Contact forces on a line: energy bounds for ABCD with masses 1 : 4 : 4 : 3

Particles on a continuous line, at zero total momentum, have H = Σpᵢ²/2mᵢ − Σgᵢⱼ δ(xᵢ − xⱼ), with ħ = 1, masses m_A = 1, m_B = 4, m_C = 4 and m_D = 3, and couplings g_AB = 4, g_AC = 0, g_AD = 1, g_BC = 4, g_BD = 2 and g_CD = 1. Bound the bottom E of the spectrum of ABCD, and test its stability.

Bounds given as decimals are rounded outwards (lower ones down, upper ones up), and decimal values of ε down. Percentages come from the printed numbers.

Pairs. If the kinetic energy is shared out as Σaᵢⱼpᵢⱼ², with pᵢⱼ conjugate to xᵢ − xⱼ, each attractive pair contributes at least −g²/4a. With μ the reduced mass, the naive a = 1/(6μ) drops the pairs' overall motion, and Hall and Post's a = (mᵢ + mⱼ)/(2μΣm) does not. Their optimized version also mixes spectators' momenta into each pᵢⱼ (particles are numbered alphabetically). Percentages are gaps to the best upper bound, relative to its size.
The attractive pairs AB, AD, BC, BD and CD get a = (5/24, 2/9, 1/12, 7/72, 7/72) and E ≥ −96/5 − 9/8 − 48 − 72/7 − 18/7 ≥ −81.19 (149%), or a = (25/96, 2/9, 1/6, 49/288, 49/288) and E ≥ −384/25 − 9/8 − 24 − 288/49 − 72/49 ≥ −47.84 (47%). With p₁₂ = (p₁ − p₂)/2 − (23/54)p₃ − (3/8)p₄, p₁₄ = (p₁ − p₄)/2 − (19/88)p₂ − (61/264)p₃, p₂₃ = (p₂ − p₃)/2 + (7/46)p₁ + (3/46)p₄, p₂₄ = (p₂ − p₄)/2 + (4/17)p₁ + (31/102)p₃ and p₃₄ = (p₃ − p₄)/2 + (17/108)p₁ + (7/27)p₂, the shares can be a = (0.51236, 0.13790, 0.23508, 0.17495, 0.092182), rounded down, and E ≥ −35.07 (7.7%).

Orderings. Cut space into the orderings of the particles, and split each contact's g into shares y and y′ for the two orderings that meet there. In one ordering, give the particles numbers u that step up by y from left to right. Completing the squares |∂ᵢΨ + 2mᵢuᵢΨ|², with Σmu shifted to 0, absorbs those shares and leaves the energy ε = −2[Σmu² − (Σmu)²/Σm], so E ≥ min ε. One choice is y = g/2. Another is Barta's, 2mᵢuᵢ = −∂ᵢ ln ψ for ψ = exp(−Σκᵢⱼ|xᵢ − xⱼ|) with κ = μg, and then ε is ψ's local energy. Mirror images are counted together.
Here κ = 16/5 (AB), 0 (AC), 3/4 (AD), 8 (BC), 24/7 (BD) and 12/7 (CD).
ordering | ε for y = g/2 | 2mu from ψ | its ε
ABCD | −377/8 | −79/20, −288/35, 44/7, 165/28 | −27.00
ABDC | −143/6 | −79/20, −288/35, 69/28, 68/7 | −29.08
ACBD | −227/6 | −79/20, −68/7, 272/35, 165/28 | −32.94
ACDB | −81/8 | −79/20, −68/7, −27/28, 512/35 | −46.51
ADBC | −971/24 | −79/20, −123/28, −48/35, 68/7 | −23.05
ADCB | −731/24 | −79/20, −123/28, −44/7, 512/35 | −42.71
BACD | −635/24 | −512/35, 49/20, 44/7, 165/28 | −40.48
BADC | −971/24 | −512/35, 49/20, 69/28, 68/7 | −42.56
BCAD | −635/24 | −512/35, 44/7, 49/20, 165/28 | −40.48
BDAC | −81/8 | −512/35, 27/28, 79/20, 68/7 | −46.51
CABD | −227/6 | −68/7, −79/20, 272/35, 165/28 | −32.94
CBAD | −617/8 | −68/7, 48/35, 49/20, 165/28 | −20.82
Halving is limited by CBAD, where u = (0, 2, 4, 9/2) and E ≥ −2[371/4 − (51/2)²/12] = −617/8 (137%). Barta's choice is limited by ACDB, and gives E ≥ −46.51 (43%).

Best shares. Maximizing min ε, with y + y′ ≥ g at each contact, is a convex problem, whose solution is rounded here. The last column compares its multipliers with the orderings' probabilities in the best one-term trial state, each rounded so that they add up to 1.
ordering | y | ε | probability
ABCD | 1.241, 1.943, 0.198 | −32.82 | 0.144 / 0.158
ABDC | 1.408, 1.429, 0.802 | −32.82 | 0.092 / 0.101
ACBD | 0.683, 2.057, 0.322 | −32.82 | 0.140 / 0.136
ACDB | 0.655, 0.873, 1.678 | −32.82 | 0.079 / 0.062
ADBC | 1.298, 0.571, 1.805 | −32.81 | 0.121 / 0.137
ADCB | 1.064, 0.127, 2.195 | −32.82 | 0.114 / 0.098
BACD | 2.759, −0.478, 0.317 | −32.82 | 0.051 / 0.046
BADC | 2.592, −0.591, 0.683 | −32.82 | 0.034 / 0.030
BCAD | 2.237, 0.478, −0.064 | −32.82 | 0.067 / 0.063
BDAC | 1.619, 1.591, −0.655 | −32.83 | 0.032 / 0.025
CABD | −0.683, 2.709, 0.381 | −32.81 | 0.055 / 0.056
CBAD | 1.763, 1.291, −0.298 | −32.83 | 0.071 / 0.088
So E ≥ −32.83, and with six decimals in y, E ≥ −32.82 (0.80%, 0.09 s).

Upper bounds. The state exp(−Σ c × gap between neighbours) is continuous if each rate c depends only on the two groups that the gap separates, and an ordering then has weight Π1/c, as does its mirror image.
Barta's ψ has c = 79/20 (A|BCD), 512/35 (B|ACD), 68/7 (C|ABD), 165/28 (D|ABC), 341/28 (AB|CD), 1913/140 (AC|BD) and 292/35 (AD|BC), and the weighted mean of its unrounded ε gives E ≤ −32.12. Rates (4.1, 14, 10, 6.4, 12, 14, 8.9) give −32.30, and a sum of six such terms gives −32.56 (8.7 s).

Result. The same method bounds the fragments, whose energies are the break-up thresholds. For the whole cluster, −32.82 ≤ E ≤ −32.56. The thresholds obey E(BCD) ≥ −23.48, E(ABC) ≥ −22.89, E(BC) + E(AD) ≥ −16.38 and E(ABD) ≥ −12.04, and the rest are no lower than the last, so ABCD is stable by at least 9.0.